Free energy of the attractive lattice gas on the edge-decorated honeycomb lattice with two types of bond

The infinite edge-decorated honeycomb lattice has sites A to E in each cell (x,y). With a bare letter meaning cell 0, the bonds of type 1 are the translates of A–B, A–C and A–E(0,−1); those of type 2 are the translates of B–D(−1,0), C–D and D–E. Each site holds n = 0 or 1 particles. The Boltzmann weight has a factor 10^(nᵢnⱼ) for each bond of type 1, 6^(nᵢnⱼ) for each bond of type 2 and (1/10)^nᵢ for each site. Z sums these weights on a box of N sites with free boundaries. Bound p = lim (ln Z)/N, which is −βf per site.

Bounds are rounded outwards (lower ones down, upper ones up). Gaps and percentages come from the printed numbers.

Give the states 0, 1 independent probabilities (1/26, 25/26) on A; (2/11, 9/11) on B, C and E; (1/9, 8/9) on D. By Gibbs–Bogoliubov, p is at least any state's entropy plus its mean log weight, here 0.3869 + 0.4720 ln 10 + (24/55) ln 6 + 0.8610 ln(1/10), so p ≥ 0.2730.

Order the sites by y, then x, then letter, and write the weight as a product of one factor W per site, which depends on that site and on a few earlier ones, its shield. Summing over the last site turns its W into a number R(shield), and so on backwards, so each site multiplies Z by between min R and max R. Moving a positive factor from some sites in one W to their translates in another leaves p unchanged, and can make R more even. Each site is numbered 0, and its shield 1, 2, … is the first k of its list, but always includes those before the semicolon, with which it interacts.
A: E(0,−1); D(−1,0), E(1,−1), E(−1,0), E(2,−1), E(−2,0), E(3,−1), E(−3,0)
B: A, D(−1,0);
C: A; E(1,−1), E(−1,0), E(2,−1), E(−2,0), E(3,−1), E(−3,0), E(4,−1)
D: C; E(1,−1), E(−1,0), E(2,−1), E(−2,0), E(3,−1), E(−3,0), E(4,−1)
E: D; E(−1,0), E(2,−1), E(1,−1), E(−2,0), E(3,−1), E(−3,0), E(4,−1)

With nothing moved, only the sites that interact with site 0 matter.
A: W = 10^(−n₀ + n₀n₁), so R(0) = 1 + 1/10 = 11/10, R(1) = 2.
B: W = 10^(−n₀ + n₀n₁) · 6^(n₀n₂), so R(00) = 1 + 1/10 = 11/10, R(01) = 1 + 3/5 = 8/5, R(10) = 2, R(11) = 1 + 6 = 7.
C: W = 10^(−n₀ + n₀n₁), so R(0) = 1 + 1/10 = 11/10, R(1) = 2.
D: W = 6^(n₀n₁) · (1/10)^n₀, so R(0) = 1 + 1/10 = 11/10, R(1) = 1 + 3/5 = 8/5.
E: W = 6^(n₀n₁) · (1/10)^n₀, so R(0) = 1 + 1/10 = 11/10, R(1) = 1 + 3/5 = 8/5.
Hence 11/10 × 11/10 × 11/10 × 11/10 × 11/10 ≤ e^(5p) ≤ 2 × 7 × 2 × 8/5 × 8/5, and 0.095 ≤ p ≤ 0.855.

At k = 1, move factors from 1 of A to 0 of E; 1 of B to 0 of A; 2 of B to 0 of D; 1 of C to 0 of A; 1 of D to 0 of C and 1 of E to 0 of D.
A: W = 10^(−n₀ + n₀n₁) · (6/31)^n₁ · (14/5)^n₀ · 3^n₀, so R(0) = 1 + 21/25 = 46/25, R(1) = 6/31 + 252/155 = 282/155.
B: W = 10^(−n₀ + n₀n₁) · 6^(n₀n₂) · (5/14)^n₁ · (4/9)^n₂, so R(00) = 1 + 1/10 = 11/10, R(01) = 4/9 + 4/15 = 32/45, R(10) = 2×5/14 = 5/7, R(11) = 10/63 + 20/21 = 10/9.
C: W = 10^(−n₀ + n₀n₁) · (1/3)^n₁ · (23/8)^n₀, so R(0) = 1 + 23/80 = 103/80, R(1) = 1/3 + 23/24 = 31/24.
D: W = 6^(n₀n₁) · (1/10)^n₀ · (9/4)^n₀ · (8/23)^n₁ · (19/7)^n₀, so R(0) = 1 + 171/280 = 451/280, R(1) = 8/23 + 1026/805 = 1306/805.
E: W = 6^(n₀n₁) · (1/10)^n₀ · (31/6)^n₀ · (7/19)^n₁, so R(0) = 1 + 31/60 = 91/60, R(1) = 7/19 + 217/190 = 287/190.
Hence 282/155 × 32/45 × 103/80 × 451/280 × 287/190 ≤ e^(5p) ≤ 46/25 × 10/9 × 31/24 × 1306/805 × 91/60, and 0.279 ≤ p ≤ 0.375.

At k = 2, move factors from 2 of A to 0 of D; 1 of A to 0 of E; 1 of B to 0 of A; 2 of B to 0 of D; 1 of C to 0 of A; 1 of D to 0 of C; 1 of E to 0 of D and 1,2 of B to 0,2 of A.
A: W = 10^(−n₀ + n₀n₁) · (11/20)^(−n₀ + n₂) · (7/36)^n₁ · (25/8)^n₀ · (12/5)^(n₀n₂), so R(00) = 1 + 25/44 = 69/44, R(01) = 11/20 + 3/4 = 13/10, R(10) = 7/36 + 875/792 = 343/264, R(11) = 77/720 + 35/24 = 1127/720.
B: W = 10^(−n₀ + n₀n₁) · 6^(n₀n₂) · (11/20)^n₁ · (11/16)^n₂ · (5/12)^(n₁n₂), so R(00) = R(01) = R(10) = 1 + 1/10 = 11/10, R(11) = 121/768 + 121/128 = 847/768.
C: W = 10^(−n₀ + n₀n₁) · (8/25)^n₁ · (34/11)^n₀, and R = 1 + 17/55 = 72/55 always.
D: W = 6^(n₀n₁) · (1/10)^n₀ · (20/11)^n₀ · (16/11)^n₀ · (11/34)^n₁ · (27/10)^n₀, so R(00) = R(01) = 1 + 0.714 = 1.714, R(10) = R(11) = 0.324 + 1.386 = 1.710.
E: W = 6^(n₀n₁) · (1/10)^n₀ · (36/7)^n₀ · (10/27)^n₁, so R(00) = R(01) = 1 + 18/35 = 53/35, R(10) = R(11) = 10/27 + 8/7 = 286/189.
Hence, rounding outwards, 343/264 × 11/10 × 72/55 × 1.709 × 286/189 ≤ e^(5p) ≤ 69/44 × 847/768 × 72/55 × 1.715 × 53/35, and 0.315 ≤ p ≤ 0.355.

Next, arbitrary moved factors are optimized for each side separately, the lower one by a local search. The upper bound is then the Markov entropy decomposition, which replaces the entropy per site by that of a site given its shield. Gaps are relative to Δ = p − 0.1560, the gain over uniformly random states, which is 0.181 at the midpoint of the best bounds.
k | shield states | p ≥ | p ≤ | gap/Δ | time
1 | 12 | 0.324 | 0.368 | 24% | 0.1 s
2 | 20 | 0.3356 | 0.3394 | 2.1% | 0.2 s
3 | 36 | 0.33666 | 0.33747 | 0.45% | 0.2 s
4 | 68 | 0.33691 | 0.33703 | 0.066% | 0.2 s
5 | 132 | 0.336944 | 0.336970 | 0.014% | 0.3 s
6 | 260 | 0.3369531 | 0.3369563 | 0.0018% | 0.6 s
7 | 516 | 0.33695400 | 0.33695478 | 0.00043% | 1 s
8 | 1,028 | 0.336954279 | 0.336954378 | 5.5×10⁻⁵% | 4 s

The Bethe approximation, 0.3369465, lies 0.0043% of Δ below the best lower bound. At k = 7, the upper bound is 0.855 with nothing moved, 0.3678 with one-site factors, 0.337112 with pairs, 0.33695658 with triples, 0.33695479 with four-site factors and 0.33695478 with all.

The local distribution that attains the k = 8 upper bound has, uncertified, ⟨nᵢnⱼ⟩ = 0.579 on type 1, ⟨nᵢnⱼ⟩ = 0.523 on type 2 and ⟨nᵢ⟩ = 0.670, against 0.787, 0.727 and 0.861 in the product state. With the weight (1/10)^(nᵢ) changed to w^(nᵢ), w = 50/501 gives p ≤ 0.335616713 and w = 501/5000 gives p ≤ 0.338295241. As p is convex in ln w, with slope ⟨nᵢ⟩, chords to p ≥ 0.336954279 prove 0.6694 ≤ ⟨nᵢ⟩ ≤ 0.6712, averaged over sites.